Contact forces on a line: energy bounds for AAB, ABB and AABB with masses 4 : 1

Particles on a continuous line, at zero total momentum, have H = Σpᵢ²/2mᵢ − Σgᵢⱼ δ(xᵢ − xⱼ), with ħ = 1, masses m_A = 4 and m_B = 1, and couplings g_AA = 3, g_AB = 1 and g_BB = 3. Like particles are bosons. Bound the bottom E of the spectrum of AAB, ABB and AABB, and test its stability.

Bounds given as decimals are rounded outwards (lower ones down, upper ones up), and decimal values of ε down. Percentages come from the printed numbers.

Pairs. If the kinetic energy is shared out as Σaᵢⱼpᵢⱼ², with pᵢⱼ conjugate to xᵢ − xⱼ, each attractive pair contributes at least −g²/4a. With μ the reduced mass, the naive a = 1/[2μ(N − 1)], for N particles, drops the pairs' overall motion, and Hall and Post's a = (mᵢ + mⱼ)/(2μΣm) does not. Their optimized version also mixes spectators' momenta into each pᵢⱼ (particles are numbered alphabetically). Percentages are gaps to the best upper bound, relative to its size.
For AAB, the attractive pairs AA and AB get a = (1/8, 5/16) and E ≥ −18 + 2 × (−4/5) = −98/5 (86%), or a = (2/9, 25/72) and E ≥ −81/8 + 2 × (−18/25) ≥ −11.57 (9.6%). With p₁₂ = (p₁ − p₂)/2 and p₁₃ = (p₁ − p₃)/2 + (11/24)p₂, the shares can be a = (0.2489, 0.2933), rounded down, and E ≥ −10.75 (1.8%).
For ABB, the attractive pairs AB and BB get a = (5/16, 1/2) and E ≥ 2 × (−4/5) − 9/2 = −61/10 (61%), or a = (25/48, 1/3) and E ≥ 2 × (−12/25) − 27/4 ≥ −7.710 (103%). With p₁₂ = (p₁ − p₂)/2 − (1/18)p₃ and p₂₃ = (p₂ − p₃)/2, the shares can be a = (0.3099, 0.8775), rounded down, and E ≥ −4.178 (10%).
For AABB, the attractive pairs AA, AB and BB get a = (1/12, 5/24, 1/3) and E ≥ −27 + 4 × (−6/5) − 27/4 = −771/20 (138%), or a = (1/5, 5/16, 1/5) and E ≥ −45/4 + 4 × (−4/5) − 45/4 = −257/10 (59%). With p₁₂ = (p₁ − p₂)/2, p₁₃ = (p₁ − p₃)/2 + (5/12)p₂ + (1/6)p₄ and p₃₄ = (p₃ − p₄)/2, the shares can be a = (0.2444, 0.2000, 0.6444), rounded down, and E ≥ −17.70 (9.2%).

Orderings. Cut space into the orderings of the particles, and split each contact's g into shares y and y′ for the two orderings that meet there. In one ordering, give the particles numbers u that step up by y from left to right. Completing the squares |∂ᵢΨ + 2mᵢuᵢΨ|², with Σmu shifted to 0, absorbs those shares and leaves the energy ε = −2[Σmu² − (Σmu)²/Σm], so E ≥ min ε. One choice is y = g/2. Another is Barta's, 2mᵢuᵢ = −∂ᵢ ln ψ for ψ = exp(−Σκᵢⱼ|xᵢ − xⱼ|) with κ = μg, and then ε is ψ's local energy. Mirror images are counted together.
For AAB, κ = 6 (AA) and 4/5 (AB).
ordering | ε for y = g/2 | 2mu from ψ | its ε
AAB | −106/9 | −34/5, 26/5, 8/5 | −261/25
ABA | −4 | −34/5, 0, 34/5 | −289/25
Halving is limited by AAB, where u = (0, 3/2, 2) and E ≥ −2[13 − 8²/9] = −106/9 (12%). Barta's choice is limited by ABA, and gives E ≥ −289/25 (9.5%).
For ABB, κ = 4/5 (AB) and 3/2 (BB).
ordering | ε for y = g/2 | 2mu from ψ | its ε
ABB | −77/12 | −8/5, −7/10, 23/10 | −3.210
BAB | −1 | −23/10, 0, 23/10 | −5.290
Halving is limited by ABB, where u = (0, 1/2, 2) and E ≥ −2[17/4 − (5/2)²/6] = −77/12 (69%). Barta's choice is limited by BAB, and gives E ≥ −5.290 (40%).
For AABB, κ = 6 (AA), 4/5 (AB) and 3/2 (BB).
ordering | ε for y = g/2 | 2mu from ψ | its ε
AABB | −481/20 | −38/5, 22/5, 1/10, 31/10 | −289/20
ABAB | −29/5 | −38/5, −3/2, 6, 31/10 | −353/20
ABBA | −109/4 | −38/5, −3/2, 3/2, 38/5 | −16.69
BAAB | −61/4 | −31/10, −6, 6, 31/10 | −18.61
Halving is limited by ABBA, where u = (0, 1/2, 2, 5/2) and E ≥ −2[117/4 − (25/2)²/10] = −109/4 (68%). Barta's choice is limited by BAAB, and gives E ≥ −18.61 (15%).

Best shares. Maximizing min ε, with y + y′ ≥ g at each contact, is a convex problem, whose solution is rounded here. The last column compares its multipliers with the orderings' probabilities in the best one-term trial state, each rounded so that they add up to 1. For AAB:
ordering | y | ε | probability
AAB | 1.5, 0.188 | −10.57 | 0.886 / 0.889
ABA | 0.812, 0.812 | −10.55 | 0.114 / 0.111
So E ≥ −10.57, and with six decimals in y, E ≥ −10.5625 (0.021%, 0.05 s).
For ABB:
ordering | y | ε | probability
ABB | 0.02, 1.5 | −3.832 | 0.656 / 0.708
BAB | 0.98, 0.98 | −3.842 | 0.344 / 0.292
So E ≥ −3.842, and with six decimals in y, E ≥ −3.835 (1.1%, 0.01 s).
For AABB:
ordering | y | ε | probability
AABB | 1.5, −0.246, 1.5 | −16.29 | 0.453 / 0.504
ABAB | 0.401, 1.246, 0.814 | −16.28 | 0.210 / 0.202
ABBA | 0.186, 1.5, 0.186 | −16.27 | 0.043 / 0.040
BAAB | 0.599, 1.5, 0.599 | −16.28 | 0.294 / 0.254
So E ≥ −16.29, and with six decimals in y, E ≥ −16.280 (0.41%, 0.01 s).

Upper bounds. The state exp(−Σ c × gap between neighbours) is continuous if each rate c depends only on the two groups that the gap separates, and an ordering then has weight Π1/c, as does its mirror image.
For AAB, ψ has c = 34/5 (A|AB) and 8/5 (B|AA), and the weighted mean of its ε gives E ≤ −1003/95. Rates (6.8, 1.7) give −10.5588, and a sum of six such terms gives −10.5603 (0.2 s).
For ABB, ψ has c = 8/5 (A|BB) and 23/10 (B|AB), and the weighted mean of its unrounded ε gives E ≤ −3.746. Rates (1.9, 2.3) give −3.778, and a sum of six such terms gives −3.792 (0.1 s).
For AABB, ψ has c = 38/5 (A|ABB), 31/10 (B|AAB), 16/5 (AA|BB) and 91/10 (AB|AB), and the weighted mean of its unrounded ε gives E ≤ −16.11. Rates (7.8, 3.1, 3.6, 9) give −16.180, and a sum of six such terms gives −16.213 (1.4 s).

Result. The same method bounds the fragments, whose energies are the break-up thresholds. For AAB, −10.5625 ≤ E ≤ −10.5603. The thresholds obey E(AA) ≥ −9 and E(AB) ≥ −2/5, so AAB is stable by at least 1.5. For ABB, −3.835 ≤ E ≤ −3.792. The thresholds obey E(BB) ≥ −9/4 and E(AB) ≥ −2/5, so ABB is stable by at least 1.5. For AABB, −16.280 ≤ E ≤ −16.213. The thresholds obey E(BB) + E(AA) ≥ −11.250, E(AAB) ≥ −10.563, E(ABB) ≥ −3.835 and E(AB) + E(AB) ≥ −0.800, so AABB is stable by at least 4.9.